Bosons with pair hopping on the two-leg ladder at filling 1

Each site of the infinite two-leg ladder holds any number of bosons, n = b†b. A site has 2 leg bonds and 1 rung bond.
H = −Σ_leg K_ij − 2 Σ_rung K_ij + Σ u_i, with K_ij = b_i†b_j + b_i†²b_j² + h.c. and u = 10n(n − 1).
Bound e, the lowest energy per site at mean density ⟨n⟩ = 1.

Bounds and percentage ranges are rounded outwards (lower ends down, upper ends up). Gaps and other percentages come from the printed numbers.

Anderson's bound writes H as a sum of overlapping cluster Hamiltonians h, each at least its lowest level. Single bonds need no chemical potential here. Each h conserves N = Σ n, so small N can be diagonalized (levels at or near the minimum are rounded down, to certified floors). For the tail of large N, h is bounded by a sum of one-site floors, since K_ij ≤ κ_i + κ_j with κ = n².
A leg bond has h = −K₁₂ + ¼(u₁ + u₂). On |1, 1⟩, |2, 0⟩ (symmetrized) it is [0, −2; −2, 3]. For N = 0…2 the lowest levels are 0, −1.0001, −1.0001. For whole n the floor is 1.5n² − 2.5n ≥ 2n − 3 on each end, so h ≥ 2N − 6, which is at least 0 from N = 3 on.
A rung bond has 2 times the h of a leg bond.
So e ≥ −1.0001 + 1/2 × (−2.0002) ≥ −2.001.

For the star of bonds around a site, let h be 0.64u − 3.86n at the centre, plus the mean of 0.14u + 0.1n − K over its 2 leg neighbours, plus 0.22u − 0.74n − K for its rung neighbour. For N = 0…7 the lowest levels are 0, −4.26, −5.385, −5.675, −5.7054, −5.152, −4.26, −2.996, and none is below −1.353 from there to N = 11. For whole n the floor is 4.4n² − 10.26n ≥ n − 6.86 on the centre, 0.2n² − 0.65n ≥ n − 3.4 on each of 2 tips and 1.2n² − 2.94n ≥ n − 3.08 on one tip, so h ≥ N − 16.74, which is at least −4.74 from N = 12 on. The stars add up to H with u replaced by u − 4.5n, so e ≥ 4.5 − 5.7054 ≥ −1.206.

Trial states bound e from above. The best Gutzwiller product of one-site states that was found has probabilities P(0), P(1), … ≈ 0.123, 0.767, 0.098, 0.011, 0.001, <0.001, … with |⟨b⟩| = 0.76. From its unrounded amplitudes, on-site energy 2.7194 and hopping −2.9795 give e ≤ −0.260. Products of clusters of 2 sites, holding all the rung bonds, give −0.528. A pair gas starts from n = 1 everywhere, with energy 0. Exciting a bond to (|2, 0⟩ + |0, 2⟩)/√2 costs Δ = 20, with matrix element τ = 2 and 4 on leg and rung bonds. Let ψ be the square root of a distribution that excites disjoint bonds with weight y² each, y = 0.091 and 0.19. As ψ ≥ 0 and no off-diagonal element of H is positive, other hops can be dropped, and a bond that is excited with probability w adds at most w(Δ − 2τ/y). The monomer–dimer recursion gives w ≥ 0.007548 and 0.03379. With 1 and 1/2 bonds per site that adds at most −0.554, so e ≤ −0.554. Matrix-product states of bond dimension 2, 4, 8 and 12 give −0.428, −0.782, −0.861 and −0.864.

In the table, a cluster's bonds first have equal weights within a class, each with its share of its ends. Then each u, n and bond gets its own weight. The chemical potential is optimized for every entry. Sectors up to the listed N are certified one by one, on symmetric states, which hold the lowest level by Perron–Frobenius. A double star is a bond and every bond that touches it. 'With all neighbours' adds every adjacent site, and all bonds among them. A ball of radius 2 has the sites within two steps of one, and their bonds. An asterisk means that the tail's floor is reached, so a higher N could do better. Gaps from the reweighted bounds to −0.864 are relative to T = 2.36, the size of the hopping energy in the matrix-product state.
clusters | sites | N ≤ | states in the largest sector | e ≥ (equal) | e ≥ (reweighted) | gap | seconds
bonds | 2, 2 | 24 | 13 | −2.001 | −2.001 | 48% | 0.2
stars | 4 | 12 | 252 | −1.274 | −1.206 | 14% | 0.8
4-rings | 4 | 8 | 45 | −1.251 | −1.251 | 16% | 0.05
double stars | 6, 6 | 23 | 49140 | −1.143 | −1.031 | 7.1% | 51
two 4-rings on one bond | 6 | 13 | 2184 | −1.062 | −1.010 | 6.2% | 1
bonds with all neighbours | 6, 6 | 23 | 49140 | −1.076 | −1.010 | 6.2% | 77
balls of radius 2 | 8 | 17 | 173547 | −1.011 | −0.960* | 4.1% | 200
4-rings with all neighbours | 8 | 17 | 86526 | −0.999 | −0.936* | 3.1% | 61

For the 4-rings with all neighbours, leaving the weights of n, of u or of the bonds unoptimized gives −0.980, −0.995 or −0.999. With all weights free, also making equivalent sites agree on every P(n) up to n = 4 gives −0.935. Thus −0.935 ≤ e ≤ −0.864, and the Gutzwiller bound is too high by 25% to 29% of T.

With the hopping scaled by s, using reweighted two 4-rings on one bond:
s | e ≥ | Gutzwiller e ≤ | its largest |⟨b⟩|
1/4 | −0.041 | 0.000 | 0
1/2 | −0.176 (limited by the tail) | 0.000 | 0
3/4 | −0.458 | 0.000 | 0
5/4 | −1.974 | −1.299 | 0.92
As e is concave in s, the true hopping energy at s = 1 is at least (−1.974 + 0.864)/0.25 = −4.44 and at most (−0.864 + 0.458)/0.25 = −1.624.